The Neumann gap of a polyomino of 15 squares

· · A · · ·
· · B · C ·
D E F G H I
J K L · M ·
· N · · O ·

With ∂ψ/∂n = 0 on the boundary of these 15 unit squares, the continuum −∇² has λ₁ = 0. Bound λ₂. Where is its eigenfunction steepest?

Bounds are rounded outwards (lower ones down, upper ones up). Widths come from the printed bounds.

Let m be the mean of ψ on a square. Over adjacent pairs, Σ(m − m′)² ≤ ∫|∇ψ|², and the variance within the squares is at most ∫|∇ψ|²/π². Adding the variances between and within them gives 1/λ₂ ≤ 1/a + 1/π², where a is the gap of the squares' graph Laplacian.

Dropping JK and KL leaves a tree. Join every pair of squares by its path. By Cauchy–Schwarz, 15/a is at most the largest total length of the paths through one link.

link | smaller side | sizes | each side's summed distances to it | total length
FG | CGHIMO | 6, 9 | 10, 15 | 6×9 + 9×10 + 6×15 = 234
GH | CHIMO | 5, 10 | 5, 24 | 5×10 + 10×5 + 5×24 = 220
EF | DEJKN | 5, 10 | 6, 20 | 5×10 + 10×6 + 5×20 = 210
HM | MO | 2, 13 | 1, 36 | 2×13 + 13×1 + 2×36 = 111
DE | DJ | 2, 13 | 1, 33 | 2×13 + 13×1 + 2×33 = 105
EK | KN | 2, 13 | 1, 33 | 2×13 + 13×1 + 2×33 = 105
BF | AB | 2, 13 | 1, 28 | 2×13 + 13×1 + 2×28 = 95
MO | O | 1, 14 | 0, 49 | 14 + 49 = 63
DJ | J | 1, 14 | 0, 46 | 14 + 46 = 60
KN | N | 1, 14 | 0, 46 | 14 + 46 = 60
AB | A | 1, 14 | 0, 41 | 14 + 41 = 55
CH | C | 1, 14 | 0, 38 | 14 + 38 = 52
HI | I | 1, 14 | 0, 38 | 14 + 38 = 52
FL | L | 1, 14 | 0, 30 | 14 + 30 = 44

So a ≥ 5/78 and λ₂ ≥ 0.0636. The full Laplacian has the diagonal (1, 2, 1, 2, 3, 4, 2, 4, 1, 2, 4, 2, 2, 1, 1). With 0.113 taken off it, the pivots are 0.887, 0.760, 0.887, 1.89, 2.36, 2.15, 1.42, 2.06, 0.401, 1.20, 1.93, −0.017, 17.8, 2.18, 0.0018. Only L's is negative, so a > 0.113 and λ₂ ≥ 0.111. From above, try a bilinear ψ with these corner values:

  ·   ·  −8  −8   ·   ·   ·
  ·   ·  −7  −7  16  15   ·
−15 −13  −8  −2  12  17  19
−15 −14 −10  −3  13  18  19
−15 −14 −12  −9  21  21   ·
  · −14 −14   ·  23  23   ·

Summed from A to O, ∫|∇ψ|² = (6 + 114 + 66 + 16 + 136 + 268 + 1354 + 156 + 16 + 6 + 64 + 262 + 244 + 16 + 24)/6 = 458, ∫ψ² = (2028 + 1344 + 8124 + 7318 + 4624 + 1324 + 1576 + 8178 + 11998 + 7572 + 5656 + 2728 + 12106 + 6568 + 17436)/36 = 8215/3 and ∫ψ = −1/4. Without its mean, ψ gives λ₂ ≤ 0.168. On triangles of diameter h, Crouzeix–Raviart elements with Liu's correction, and conforming linear ones, give these lower and upper bounds:

h | edges | lower | upper | width/upper | time
1 | 104 | 0.124 | 0.170 | 27% | 7 ms
1/2 | 388 | 0.135 | 0.154 | 12% | 10 ms
1/4 | 1496 | 0.1406 | 0.1478 | 4.9% | 30 ms
1/8 | 5872 | 0.1427 | 0.1456 | 2.0% | 0.2 s (also bounding λ₃ to λ₆)

As the last mesh also gives λ₃ ≥ 0.401, the level is simple. An accurate trial state spends these percentages of its kinetic energy in each square, uncertified:

 ·  · <1  ·  ·  ·
 ·  ·  2  ·  2  ·
<1  4 16 46 12  1
<1  2  6  ·  7  ·
 ·  1  ·  ·  1  ·

F, G and H take 74% of it, on 20% of the area.